Bounds on the charge dispersion of a superconducting island with Josephson energy −cos φ + 4 cos 3φ

A superconducting island has H = 4(n − g)² + V in units of its charging energy e²/2C, with V = −cos φ + 4 cos 3φ. The phase φ has period 2π, and n = −i d/dφ counts Cooper pairs, with no cut-off. The offset charge is g. V has local minima of −4.51 at φ ≈ ±1.02; a local minimum of −3.00 at φ = π; a local maximum of 3.00 at φ = 0; local maxima of 4.51 at φ ≈ ±2.12. Bound the charge dispersion, Δ, which is the ground energy at g = ½ minus that at g = 0.

Bounds, including derived ones, are rounded outwards (lower ones down, upper ones up). The relative width of Δ's interval comes from the printed numbers.

Gauging g away makes ψ periodic at g = 0 and antiperiodic at g = ½. Let E₀ be the lowest periodic level, and E₊ and E₋ the lowest even and odd antiperiodic ones, so that Δ = min(E₊, E₋) − E₀. In z = cos φ, V = 16z³ − 13z. Each of these states has the sign of a known function G, so μₜ = ∫zᵗ Gψ dφ are moments of a positive measure (Handy and Bessis). Write (H − E)Gh = GR, with primes for d/dz. Then ∫GRψ = 0 for h = zᵗ is their recursion, and their Hankel minors are nonnegative.
For E₀, with G = 1 and μ₀ = 1:
  R = (4z² − 4)h″ + 4zh′ + (16z³ − 13z − E)h
  16μₜ₊₃ − 13μₜ₊₁ + [4t² − E]μₜ − 4t(t − 1)μₜ₋₂ = 0
  μ₃ = (E + 13μ₁)/16
  μ₄ = (−4μ₁ + Eμ₁ + 13μ₂)/16
  μ₅ = (128 + 13E + 169μ₁ − 256μ₂ + 16Eμ₂)/256
  μ₂μ₄ − μ₃² = (−E² − 26Eμ₁ − 169μ₁² − 64μ₁μ₂ + 16Eμ₁μ₂ + 208μ₂²)/256 ≥ 0
For E₊, with G = cos(φ/2) and μ₀ = 1:
  R = (4z² − 4)h″ + (8z − 4)h′ + (16z³ − 13z + 1 − E)h
  16μₜ₊₃ − 13μₜ₊₁ + [(2t + 1)² − E]μₜ − 4tμₜ₋₁ − 4t(t − 1)μₜ₋₂ = 0
  μ₃ = (−1 + E + 13μ₁)/16
  μ₄ = (4 − 9μ₁ + Eμ₁ + 13μ₂)/16
  μ₅ = (115 + 13E + 297μ₁ − 400μ₂ + 16Eμ₂)/256
  μ₂μ₄ − μ₃² = (−1 + 2E − E² + 26μ₁ − 26Eμ₁ + 64μ₂ − 169μ₁² − 144μ₁μ₂ + 16Eμ₁μ₂ + 208μ₂²)/256 ≥ 0
For E₋, with G = sin(φ/2) and μ₀ = 1:
  R = (4z² − 4)h″ + (8z + 4)h′ + (16z³ − 13z + 1 − E)h
  16μₜ₊₃ − 13μₜ₊₁ + [(2t + 1)² − E]μₜ + 4tμₜ₋₁ − 4t(t − 1)μₜ₋₂ = 0
  μ₃ = (−1 + E + 13μ₁)/16
  μ₄ = (−4 − 9μ₁ + Eμ₁ + 13μ₂)/16
  μ₅ = (115 + 13E + 41μ₁ − 400μ₂ + 16Eμ₂)/256
  μ₂μ₄ − μ₃² = (−1 + 2E − E² + 26μ₁ − 26Eμ₁ − 64μ₂ − 169μ₁² − 144μ₁μ₂ + 16Eμ₁μ₂ + 208μ₂²)/256 ≥ 0

An h with R > 0 contradicts this, and so excludes E. For G = 1 and E = −0.347,
  h = z⁷ + 10z⁶ − 0.2z⁵ − 28.7z⁴ − 91z³ + 8.8z² + 117.21z + 206.57
  h′ = 7z⁶ + 60z⁵ − z⁴ − 114.8z³ − 273z² + 17.6z + 117.21
  h″ = 42z⁵ + 300z⁴ − 4z³ − 344.4z² − 546z + 17.6
  R = 16z¹⁰ + 160z⁹ − 16.2z⁸ − 392.853z⁷ − 9.93z⁶ + 325.8306z⁵ + 11.6011z⁴ − 100.857z³ − 2.2764z² + 8.10187z + 1.27979
R is positive for −1 < z < 1, with minimum 0.029 at z ≈ 0.959. As h > 0 too, the local energy E + R/h exceeds E, and E₀ > −0.347 (Barta).
For G = 1 and E = −0.338,
  h = −z⁷ − 10z⁶ + 0.2z⁵ + 28.7z⁴ + 91z³ − 8.9z² − 117.2z − 206.35
  h′ = −7z⁶ − 60z⁵ + z⁴ + 114.8z³ + 273z² − 17.8z − 117.2
  h″ = −42z⁵ − 300z⁴ + 4z³ + 344.4z² + 546z − 17.8
  R = −16z¹⁰ − 160z⁹ + 16.2z⁸ + 392.862z⁷ + 10.02z⁶ − 327.4324z⁵ − 11.6994z⁴ + 104.858z³ + 0.5918z² − 9.8636z + 1.4537
R is positive for −1 < z < 1, with minimum 0.065 at z ≈ 0.785. Here h < 0, so the local energy E + R/h is below E, and E₀ < −0.338.
For G = cos(φ/2) and E = 0.1,
  h = z⁵ − z⁴ − 10z³ − 3z² + 10.9z + 26.9
  h′ = 5z⁴ − 4z³ − 30z² − 6z + 10.9
  h″ = 20z³ − 12z² − 60z − 6
  R = 16z⁸ − 16z⁷ − 173z⁶ + 85.9z⁵ + 203.5z⁴ − 83.6z³ − 48.4z² + 11.31z + 4.61
R is positive for −1 < z < 1, with minimum 0.29 at z ≈ 0.528. Also h > 0, so E₊ > 0.1.
For G = cos(φ/2) and E = 0.34,
  h = −z⁵ + z⁴ + 7z³ + 2.3z² − 8.1z − 18.5
  h′ = −5z⁴ + 4z³ + 21z² + 4.6z − 8.1
  h″ = −20z³ + 12z² + 42z + 4.6
  R = −16z⁸ + 16z⁷ + 125z⁶ − 96.86z⁵ − 119.94z⁴ + 78.72z³ + 30.018z² − 16.046z + 1.79
R is positive for −1 < z < 1, with minimum 0.19 at z ≈ 0.188. Here h < 0, so the local energy E + R/h is below E, and E₊ < 0.34.
Together these prove 0.438 < E₊ − E₀ < 0.687. The table has the best bounds found as more moments are used, each with an exactly checked h. Diagonalization guides the search for E.

moments up to | E₀ | E₊ | E₋ | Δ | seconds
z⁴ | [−4.2, 3.9] | [−3.6, 4.5] | [−2.6, 5.6] | ≤ 8.7 | 0.1
z⁶ | [−0.77, 0.2] | [0.002, 0.55] | [0.87, 1.53] | ≤ 1.32 | 0.1
z⁸ | [−0.56, −0.12] | [0.12, 0.32] | [1.08, 1.29] | [0.24, 0.88] | 0.1
z¹⁰ | [−0.3459, −0.3396] | [0.2296, 0.2370] | [1.1958, 1.2043] | [0.5692, 0.5829] | 0.2
z¹² | [−0.34293, −0.34258] | [0.233084, 0.233136] | [1.200171, 1.20028] | [0.575664, 0.576066] | 0.2

The last interval for Δ has a width of 7.0×10⁻⁴ times its midpoint. At g = ½ the ground state is even about φ = 0 in this gauge, and the first excitation energy lies in [0.967035, 0.967196].

The same method gives Δ as the capacitance is scaled, with V and the unit of energy kept.

factor | Δ
0.5 | [1.536131, 1.536186]
1 | [0.575664, 0.576066]
2 | [0.1536554, 0.1536602]
3 | [0.052522, 0.052545]